Euler–Rayleigh sums for a confined well in two dimensions

A particle in two dimensions is kept in r < 1, with ψ = 0 at r = 1. It has H = p² − λv, with ħ = 1 and v = (1 − r)(1 + 4r). Enclose the coupling λ₁ above which it has a negative level. Also bound the next such coupling λ₂ with the same symmetry.

Bounds are rounded outwards (lower ones down, upper ones up). Gaps and percentages come from the rounded numbers as printed.

The lowest state f is radial. Here ∇²f = f″ + f′/r, with weight r. The wall sets f(1) = 0. The regular solution of −∇²f = λvf is Σ(−λ)ᵏfₖ, with f₀ = 1, and each rⁿ in vfₖ puts rⁿ⁺²/((n + 2)²) into fₖ₊₁. With cₖ = fₖ(1), Σ(−λ)ᵏcₖ is entire of order ½ and equals Π(1 − λ/λⱼ). Newton's identities give sₖ = Σλⱼ⁻ᵏ, and sₖ^(−1/k) < λ₁ < sₖ₋₁/sₖ.

Order 1:
  f₁ = r²/4 + r³/3 − r⁴/4
  c₁ = 1/4 + 1/3 − 1/4 = 1/3
  s₁ = c₁ = 1/3
so λ₁ ≥ 3.

Order 2:
  f₂ = r⁴/64 + 13r⁵/300 − r⁶/144 − 25r⁷/588 + r⁸/64
  c₂ = 1/64 + 13/300 − 1/144 − 25/588 + 1/64 = 8863/352800
  s₂ = c₁s₁ − 2c₂ = 1/9 − 8863/176400 = 1193/19600
so λ₁ ≥ 4.053 and λ₁ ≤ 5.477.

Order 3:
  f₃ = r⁶/2304 + 433r⁷/235200 + 109r⁸/115200 − 4639r⁹/1587600 − 95r¹⁰/112896 + 2041r¹¹/1138368 − r¹²/2304
  c₃ = 1/2304 + 433/235200 + 109/115200 − 4639/1587600 − 95/112896 + 2041/1138368 − 1/2304 = 717097/878169600
  s₃ = c₁s₂ − c₂s₁ + 3c₃ = 1193/58800 − 8863/1058400 + 717097/292723200 = 392461/27320832
so λ₁ ≥ 4.1136 and λ₁ ≤ 4.2373.

So 4.1136 ≤ λ₁ ≤ 4.2373, a gap of 3.0% of λ₁ itself. Numerically (uncertified) λ₁ ≈ 4.12022. On the same scale the lower bounds 3.0000, 4.0530 and 4.1136 miss it by 27%, 1.6% and 0.16%, and the upper bounds 5.4770 and 4.2373 by 33% and 2.8%.

Removing the first term from s₂, which works best, gives λ₂ ≥ (1193/19600 − 1/4.2373²)^(−1/2) ≥ 13.9, against about 25.1 (uncertified).